Entropy of a five-state model with exclusions on the square lattice

Each site of the infinite square lattice is in one of the states a, b, c, d, e. Nearest neighbours may not form the pairs ae, bb, cc, dd or ee, in either order. All allowed configurations have weight 1. Bound κ = lim Z^(1/N), where Z sums these weights on a rectangle of N sites with free boundaries. The entropy per site is ln κ.

Bounds are rounded outwards (lower ones down, upper ones up), and the gaps between them come from the printed numbers.

Let λₙ and μₙ be the growth factors of Z per row on an open strip and on a cylinder, with rows of n sites. Building Z column by column instead uses a matrix S that is symmetric, because the weights are mirror symmetric. Rayleigh's principle for S, with half of a strip as trial vector, gives κ^(n−m) ≥ λₙ/λₘ for odd m < n, and tr Sⁿ gives κⁿ ≤ μₙ for even n (Calkin–Wilf).

Each growth factor is the top eigenvalue of a transfer matrix T. Rows equivalent under spatial symmetry, exchanging c with d or exchanging b with c form one class. Entry (i, j) sums the weights of all rows of class j that can follow one of class i. Rows that are forbidden, or that nothing can follow, are left out.

Strip of 1, on a, b, e: T = [1 3 0; 1 2 1; 0 3 0] has the characteristic factor x³ − 3x² − 4x + 3, so λ₁ ≈ 3.8385.
Strip of 2, on aa, ab, bc, be: T = [1 6 6 0; 1 5 4 3; 1 4 3 4; 0 3 4 3] has the characteristic factor x⁴ − 12x³ − 3x² + 52x − 8, so λ₂ ≈ 11.889. Closing it changes nothing, so μ₂ = λ₂.
Strip of 3, on aaa, aab, aba, abc, abe, bab, bac, bcb, bcd, bce, beb, bec, ebe: T = [1 6 3 12 0 3 6 6 6 0 0 0 0; 1 5 3 10 3 2 4 4 4 6 0 0 0; 1 6 2 8 0 3 6 4 4 0 3 6 0; 1 5 2 7 2 2 4 3 3 4 2 4 0; 0 3 0 4 0 3 6 4 4 0 3 6 0; 1 4 3 8 6 2 2 4 2 8 0 0 3; 1 4 3 8 6 1 3 2 3 8 0 0 3; 1 4 2 6 4 2 2 3 2 6 2 2 2; 1 4 2 6 4 1 3 2 2 6 1 3 2; 0 3 0 4 0 2 4 3 3 4 2 4 0; 0 0 3 8 6 0 0 4 2 8 0 0 3; 0 0 3 8 6 0 0 2 3 8 0 0 3; 0 0 0 0 0 3 6 4 4 0 3 6 0] maps (54, 50, 52, 46, 39, 49, 48, 43, 42, 33, 37, 36, 30) to (2007, 1865, 1928, 1703, 1436, 1816, 1771, 1601, 1556, 1229, 1368, 1324, 1102), so 1102/30 ≤ λ₃ ≤ 1865/50. Numerically, λ₃ ≈ 37.056.
Cylinder of 3, on aaa, aab, abc, bcd, bce: T = [1 9 18 6 0; 1 8 14 4 6; 1 7 11 3 8; 1 6 9 2 9; 0 3 8 3 8] maps (39, 36, 32, 28, 22) to (1107, 1019, 903, 797, 624), so 903/32 ≤ μ₃ ≤ 797/28. Numerically, μ₃ ≈ 28.301.
Cylinder of 4, on aaaa, aaab, aabc, abab, abac, abcb, abcd, abeb, abec, bcbc, bcbd, bcbe, bcde, bebe, bece: T = [1 12 24 6 12 24 24 0 0 6 12 0 0 0 0; 1 11 20 5 10 18 18 3 6 4 8 6 6 0 0; 1 10 17 4 8 14 14 4 8 3 6 8 8 0 0; 1 10 16 5 8 16 12 6 12 4 6 8 8 3 6; 1 10 16 4 9 12 14 6 12 2 5 8 8 3 6; 1 9 14 4 6 13 10 6 10 3 5 10 8 2 4; 1 9 14 3 7 10 11 5 11 2 4 8 9 2 4; 0 3 8 3 6 12 10 6 12 4 6 8 8 3 6; 0 3 8 3 6 10 11 6 12 2 5 8 8 3 6; 1 8 12 4 4 12 8 8 8 3 4 12 8 4 4; 1 8 12 3 5 10 8 6 10 2 4 10 8 3 5; 0 3 8 2 4 10 8 4 8 3 5 10 8 2 4; 0 3 8 2 4 8 9 4 8 2 4 8 9 2 4; 0 0 0 3 6 8 8 6 12 4 6 8 8 3 6; 0 0 0 3 6 8 8 6 12 2 5 8 8 3 6] maps (37, 34, 30, 34, 32, 29, 28, 25, 24, 27, 26, 21, 20, 20, 19) to (3595, 3308, 2934, 3287, 3145, 2835, 2698, 2468, 2358, 2650, 2518, 2041, 1936, 1954, 1874), so 2698/28 ≤ μ₄ ≤ 2468/25. Numerically, μ₄ ≈ 97.526.

Each eigenvalue lies between a Rayleigh quotient and the largest ratio (Tv)ᵢ/vᵢ of a positive vector (Collatz–Wielandt), and what follows uses those enclosures unrounded, or the exact values. The table takes the best m, and gives the least gap so far in ln κ over the entropy, Δ ≈ 1.14 per site. The time at n = 5 includes finding μ₅.
n | m | κ ≥ | κ ≤ | gap/Δ | time
2 | 1 | 3.0973 | 3.4481 | 9.4% | <0.01 s
3 | 1 | 3.1070 | – | 9.1% | <0.01 s
4 | 3 | 3.1198 | 3.1426 | 0.64% | 0.02 s
5 | 3 | 3.1201 | – | 0.63% | 0.1 s
6 | 5 | 3.1206 | 3.1234 | 0.079% | 0.7 s
7 | 5 | 3.1206 | – | 0.079% | 0.7 s
8 | 7 | 3.12064 | 3.12108 | 0.012% | 20 s

Parity matters here: μ₃^(1/3) = 3.047 is below κ.

Altogether 1.13803 ≤ ln κ ≤ 1.13818. With activities exp(∓0.05) for state a, μ₈ gives κ ≤ 3.07377 and κ ≤ 3.17157. By convexity, with κ ≥ 3.12064, its share ρ of the sites obeys 0.302 ≤ ρ ≤ 0.324.